What does it cost to align the spins of U⁴¹⁺?

U⁴¹⁺ (antimony-like uranium) has 51 electrons and a fixed nucleus, with H = Σᵢ(−½∇ᵢ² − 92/rᵢ) + W (continuum, nonrelativistic, atomic units), where W sums 1/rᵢⱼ over 1275 pairs. Bound the lowest energy E(S) at total spin S = 1/2, 9/2, 15/2, 23/2, 31/2, 39/2, 41/2, 49/2 and 51/2, and compare it with the ground state's, E₀.

Bounds, including those on the percentage cost of full polarization, are rounded outwards (lower ones down, upper ones up). Gaps and percentages come from the printed numbers.

The Hartree–Fock determinant [Kr] 4d¹⁰ 4f⁵ ⁶H° gives E₀ ≤ −24681. A multiplet of spin S or more has a component with 51/2 + S electrons up and 51/2 − S down, which fill levels separately. Without W, shell n holds n² of each at −4232/n²:

S | up, by shell | down, by shell | Σ 1/(2n²) | E(S) ≥
1/2 | 1 + 4 + 9 + 12 | 1 + 4 + 9 + 11 | 119/32 | −31476
9/2 | 1 + 4 + 9 + 16 | 1 + 4 + 9 + 7 | 119/32 | −31476
15/2 | 1 + 4 + 9 + 16 + 3 | 1 + 4 + 9 + 4 | 737/200 | −31190
23/2 | 1 + 4 + 9 + 16 + 7 | 1 + 4 + 9 | 91/25 | −30809
31/2 | 1 + 4 + 9 + 16 + 11 | 1 + 4 + 5 | 787/225 | −29606
39/2 | 1 + 4 + 9 + 16 + 15 | 1 + 4 + 1 | 151/45 | −28402
41/2 | 1 + 4 + 9 + 16 + 16 | 1 + 4 | 83/25 | −28101
49/2 | 1 + 4 + 9 + 16 + 20 | 1 | 29/10 | −24546
51/2 | 1 + 4 + 9 + 16 + 21 | 0 | 121/50 | −20483

This already excludes S ≥ 49/2 for the ground state. Smearing the 51 electrons to Gaussians of width s lowers their repulsion, and their difference from a screening charge (charges q shaped like exp(−r²/a²)) has a positive Coulomb energy. Dropping that square gives Onsager's inequality W ≥ Σᵢu(rᵢ) − D, with u(r) = maxₛ[Σq erf(r/√(a² + s²))/r − 1/(√(2π)s)] and D = ΣΣqq′/√(π(a² + a′²)). That leaves independent electrons, whose lowest levels we add up. In −½∇² − 92/r + u with no condition on the spin, (q, a) = (1.7, 0.016), (5.7, 0.044), (15.7, 0.11), (27.8, 0.28) gives D ≤ 6176.63 and, per electron, the lower bounds 1s² −3782.29, 2s² −712.50, 2p⁶ −693.03, 3s² −226.61, 3p⁶ −216.95, 3d¹⁰ −198.62, 4s² −97.38, 4p⁶ −92.85, 4d¹⁰ −84.41, 4f⁵ −73.23, so E₀ ≥ −18850.99 − 6176.63 ≥ −25028.

Refitting the screening for each S, and taking a determinant of that spin, brackets each excitation energy:

S | determinant | E(S) ≤ | E(S) ≥ | E(S) − E₀
1/2 | [Kr] 4d¹⁰ 4f⁵ | −24680 | −25028 | 0 to 348
9/2 | [Kr] 4d⁸ 4f⁷ | −24660 | −25006 | 0 to 368
15/2 | [Kr] 4d⁵ 4f⁷ 5s 5p² | −24569 | −24907 | 0 to 459
23/2 | [Ar] 3d¹⁰ 4s 4p³ 4d⁵ 4f⁷ 5s 5p³ 5d³ | −24392 | −24718 | 0 to 636
31/2 | [Ar] 3d⁶ 4s 4p³ 4d⁵ 4f⁷ 5s 5p³ 5d⁵ 5f² | −23758 | −24058 | 623 to 1270
39/2 | [Ne] 3s² 3p³ 3d⁵ 4s 4p³ 4d⁵ 4f⁷ 5s 5p³ 5d⁵ 5f⁶ | −23028 | −23298 | 1383 to 2000
41/2 | [Ne] 3s 3p³ 3d⁵ 4s 4p³ 4d⁵ 4f⁷ 5s 5p³ 5d⁵ 5f⁷ | −22829 | −23090 | 1591 to 2199
49/2 | 1s² 2s 2p³ 3s 3p³ 3d⁵ 4s 4p³ 4d⁵ 4f⁷ 5s 5p³ 5d⁵ 5f⁷ 5g⁴ | −20000 | −20200 | 4481 to 5028
51/2 | 1s 2s 2p³ 3s 3p³ 3d⁵ 4s 4p³ 4d⁵ 4f⁷ 5s 5p³ 5d⁵ 5f⁷ 5g⁵ | −16160 | −16325 | 8356 to 8868

Here are the certificates for four of these rows. For S = 23/2, (q, a) = (2.1, 0.017), (8.3, 0.055), (21.9, 0.15), (18.4, 0.39) and D ≤ 5831.67 (the unrounded sum of self-energies near 103, 500, 1276, 346 and cross terms near 342, 344, 112, 1284, 438, 1088). For S = 31/2, (q, a) = (2.3, 0.018), (8.1, 0.055), (20.3, 0.16), (20.1, 0.43) and D ≤ 5331.08 (the unrounded sum of self-energies near 117, 476, 1028, 375 and cross terms near 363, 327, 121, 1097, 424, 1004). For S = 41/2, (q, a) = (2.2, 0.018), (8.1, 0.056), (15.9, 0.16), (24.7, 0.44) and D ≤ 4797.19 (the unrounded sum of self-energies near 107, 467, 630, 553 and cross terms near 342, 245, 139, 857, 509, 947). For S = 51/2, (q, a) = (1.7, 0.025), (5.4, 0.069), (15, 0.17), (28.9, 0.42) and D ≤ 3967.89 (the unrounded sum of self-energies near 46.1, 169, 528, 793 and cross terms near 141, 167, 132, 498, 414, 1080). Lower bounds on the filled levels:

subshell | S = 23/2 | S = 31/2 | S = 41/2 | S = 51/2
1s | 1↑ 1↓ −3793.60 | 1↑ 1↓ −3813.12 | 1↑ 1↓ −3840.09 | 1↑ −3938.14
2s | 1↑ 1↓ −721.91 | 1↑ 1↓ −740.12 | 1↑ 1↓ −760.81 | 1↑ −809.66
2p | 3↑ 3↓ −702.90 | 3↑ 3↓ −721.57 | 3↑ 3↓ −743.40 | 3↑ −799.90
3s | 1↑ 1↓ −233.85 | 1↑ 1↓ −245.17 | 1↑ −258.24 | 1↑ −276.88
3p | 3↑ 3↓ −224.38 | 3↑ 3↓ −236.29 | 3↑ −250.04 | 3↑ −270.98
3d | 5↑ 5↓ −206.38 | 5↑ 1↓ −219.95 | 5↑ −235.17 | 5↑ −259.35
4s | 1↑ −102.23 | 1↑ −107.20 | 1↑ −113.05 | 1↑ −119.17
4p | 3↑ −97.77 | 3↑ −102.91 | 3↑ −109.01 | 3↑ −115.79
4d | 5↑ −89.49 | 5↑ −95.08 | 5↑ −101.72 | 5↑ −109.18
4f | 7↑ −78.64 | 7↑ −84.85 | 7↑ −92.48 | 7↑ −99.77
5s | 1↑ −55.80 | 1↑ −57.71 | 1↑ −59.88 | 1↑ −61.91
5p | 3↑ −53.63 | 3↑ −55.58 | 3↑ −57.81 | 3↑ −60.05
5d | 3↑ −49.70 | 5↑ −51.74 | 5↑ −54.10 | 5↑ −56.46
5f | empty | 2↑ −46.93 | 7↑ −49.42 | 7↑ −51.44
5g | empty | empty | empty | 5↑ −45.38

So E(23/2) ≥ −18885.46 − 5831.67 ≥ −24718, E(31/2) ≥ −18725.97 − 5331.08 ≥ −24058, E(41/2) ≥ −18292.20 − 4797.19 ≥ −23090 and E(51/2) ≥ −12356.24 − 3967.89 ≥ −16325. As −24058 > −24681, every ground state of U⁴¹⁺ has S ≤ 29/2. S = 23/2 is not excluded: its determinant is 289 above the best one, but its gap is 326. Between neighbouring rows the bounds prove E(23/2) < E(31/2), E(31/2) < E(39/2), E(41/2) < E(49/2) and E(49/2) < E(51/2).

Each gap, split by evaluating the steps in the determinant, against its exchange energy X (uncertified):

S | gap | smearing loss | dropped square | the rest | X | gap/X
1/2 | 348 | 153 | 192 | 3 | 366 | 0.95
9/2 | 346 | 152 | 191 | 3 | 367 | 0.94
15/2 | 338 | 148 | 188 | 2 | 363 | 0.93
23/2 | 326 | 141 | 182 | 3 | 362 | 0.90
31/2 | 300 | 129 | 169 | 2 | 347 | 0.86
39/2 | 270 | 114 | 154 | 2 | 340 | 0.79
41/2 | 261 | 111 | 148 | 2 | 340 | 0.77
49/2 | 200 | 81 | 116 | 3 | 314 | 0.64
51/2 | 165 | 61 | 102 | 2 | 292 | 0.57

From S = 1/2 to 51/2 the antiparallel pairs, which no Fermi hole keeps apart, go from 650 to 0, and the smearing loss from 42% to 21% of X. Full polarization costs between 33.8% and 35.5% of the total binding energy.